Temple's bound by hand for the lowest Pᵉ level of charges −3, −1, +10 with masses 3, 1, 27

Particles 1, 2 and 3 have charges −3, −1, +10 and masses 3, 1, 27, and move in continuous space. With ħ = 1,
H = p₁²/6 + p₂²/2 + p₃²/54 − 30/r₁ − 10/r₂ + 3/r₁₂,
where r₁ and r₂ are measured from particle 3 and p₃ = −p₁ − p₂.
The Pᵉ sector has L = 1 and even parity. It has no s orbitals, so its continuum starts at E∞ = −303.75, the 2p energy of the pair (1, 3), whose reduced mass is 2.7. Enclose its lowest level E₁ with a single exponential, relative to the binding energy B = E∞ − E₁.

Bounds are rounded outwards (lower ones down, upper ones up). Gaps and the final percentages come from the printed numbers.

Removing the recoil. Particle 3's kinetic energy and a share of particle 1's attraction form a hydrogenic problem, with no s wave in this sector, so p₃²/54 − 3/r₁ ≥ −27 × 3²/8. That leaves an atom with a fixed centre:
H ≥ H′ = p₁²/6 + p₂²/2 − 27/r₁ − 10/r₂ + 3/r₁₂ − 30.375

The next level. Removing the positive term 3/r₁₂ lowers the first levels to −316.25 (2p2p), −309.305… (2p3p) and −306.875 (2p4p). On 2p2p and 2p3p, r₁₂ has the matrix D ≈ [0.5045, −0.1758; −0.1758, 1.252], and by Cauchy–Schwarz 1/r₁₂ is at least the operator that is D⁻¹ on them and 0 elsewhere (Bazley's projection). Adding 3D⁻¹ to their energies gives [−309.998, 0.878; 0.878, −306.786], with eigenvalues −310.222 and −306.562. 2p4p and the higher states stay put, so, rounding down, E₂ ≥ −306.88. With no level in between, (H − E₁)(H + 306.88) ≥ 0, which is Temple's E₁ ≥ ⟨H⟩ − σ²/(−306.88 − ⟨H⟩) for a state with ⟨H⟩ < −306.88 and variance σ².

An uncorrelated function. Take φ = A exp(−40.5r₁ − 2.8r₂), with wⱼ = xⱼ + iyⱼ, A = w₁z₂ − z₁w₂ and θᵢ the angle at particle i:
Hφ/φ ≈ −307.8152 − 566/(135r₂) + 3/r₁₂ − 4.2 cos θ₃.
Here ⟨1/r₂⟩ = 1.4, ⟨1/r₁₂⟩ ≈ 1.3935 and ⟨cos θ₃⟩ = 0, so ⟨H⟩ ≈ −307.8152 − 5.8696 + 4.1805 = −309.5043, which rounds up to −309.504. Also ⟨1/r₁₂²⟩ ≈ 2.5783, ⟨1/r₂²⟩ = 196/75, ⟨1/(r₂r₁₂)⟩ ≈ 2.5825, ⟨cos² θ₃⟩ = 0.2 and ⟨cos θ₃/r₁₂⟩ ≈ 0.031191. The covariances of 1/r₂, 1/r₁₂ and cos θ₃ are
[0.6533, 0.6316, 0; 0.6316, 0.6365, 0.03119; 0, 0.03119, 0.2000].
Weighted by the coefficients in Hφ/φ, the diagonal gives 11.48 + 5.73 + 3.53 and the cross terms −16.67, so σ² ≈ 4.07. Subtracting 4.07/2.624 gives −311.06 ≤ E₁ ≤ −309.504.

A correlated function. Take φ = A exp(−40.5r₁ − 3r₂ − 0.25r₁₂):
Hφ/φ = −7403/24 − 34/(9r₂) + 11/(3r₁₂) − 3.375 cos θ₁ − 0.75 cos θ₂ − 4.5 cos θ₃.
Here ⟨1/r₂⟩ ≈ 1.624219, ⟨1/r₁₂⟩ ≈ 1.615630, ⟨cos θ₁⟩ ≈ 0.07361137, ⟨cos θ₂⟩ ≈ 0.9937535 and ⟨cos θ₃⟩ ≈ 0.006134281, so ⟨H⟩ ≈ −308.458333 − 6.135938 + 5.923977 − 0.248438 − 0.745315 − 0.027604 = −309.691651, which rounds up to −309.6916. The covariances of 1/r₂, 1/r₁₂, cos θ₁, cos θ₂ and cos θ₃ are
[0.877882, 0.842345, 0.0415973, −0.00888385, −5.48386e-5; 0.842345, 0.852752, −6.42057e-4, −0.00866777, 0.0415973; 0.0415973, −6.42057e-4, 0.199273, −4.28038e-4, −0.197486; −0.00888385, −0.00866777, −4.28038e-4, 2.44591e-4, −4.38709e-4; −5.48386e-5, 0.0415973, −0.197486, −4.38709e-4, 0.200070].
Weighted by the coefficients in Hφ/φ, the diagonal gives 12.5288 + 11.4648 + 2.2698 + 0.0001 + 4.0514 and the cross terms −29.6405, so σ² ≈ 0.674. Subtracting 0.674/2.8116 gives −309.932 ≤ E₁ ≤ −309.6916.

For scale, a separate calculation with 111 Hylleraas terms gives −309.706890 ≤ E₁ ≤ −309.706879, whose upper end gives B ≈ 5.96. These are several choices of exp(−αr₁ − βr₂ + γr₁₂), some tuned on a coarse grid:
choice | α, β, γ | E₁ ≤ | σ² | E₁ ≥ | gap/B
hydrogenic | 40.5, 4.8214…, 0 | −308.668 | 22.9 | −321.5 | 2.2
tuned for ⟨H⟩ at γ = 0 | 40.5, 3.4, 0 | −309.690 | 4.29 | −311.22 | 0.26
tuned for Temple at γ = 0 | 40.5, 2.8, 0 | −309.504 | 4.07 | −311.06 | 0.26
tuned for ⟨H⟩ | 40.5, 3.2, −0.25 | −309.704 | 0.682 | −309.946 | 0.041
tuned for Temple | 40.5, 3, −0.25 | −309.6916 | 0.674 | −309.932 | 0.040
exact cusps | 40.5, 4.8214…, 1.125 | −309.274 | 98.9 | −350.6 | 6.9

One more term, ψ = (1 + t f) A exp(−40.5r₁ − 3r₂ − 0.25r₁₂), with t chosen for the lower bound:
f | t | E₁ ≤ | σ² | E₁ ≥ | gap/B
r₁₂ | −0.021 | −309.6949 | 0.647 | −309.925 | 0.039
r₁₂² | −0.023 | −309.6967 | 0.599 | −309.910 | 0.036
r₁r₂ cos θ₃ | 0.048 | −309.691 | 0.599 | −309.905 | 0.036
r₂² | 0.17 | −309.6198 | 0.797 | −309.911 | 0.049
The table leaves out f = (r₁ − r₂)², r₁r₂, r₁, r₂ and (r₁₂ − r₂), each of which removes under 3% of the lower bound's error. For f = r₁r₂ cos θ₃, in Lehmann's form, E₁ ≥ −306.88 + ‖(H + 306.88)ψ‖²/⟨ψ|H + 306.88|ψ⟩ ≈ −306.88 − (8.580 − 3.097t + 32.26t²)/(2.812 + 0.01333t − 0.1322t²), which at t = 0.048 is at least −309.905.

Measured from −309.706879, that function's upper bound is 0.27% of B higher and its lower bound 3.3% lower, against 110% without repulsion. Bazley's small matrix itself gives E₁ ≥ −310.23, which is 8.8% lower.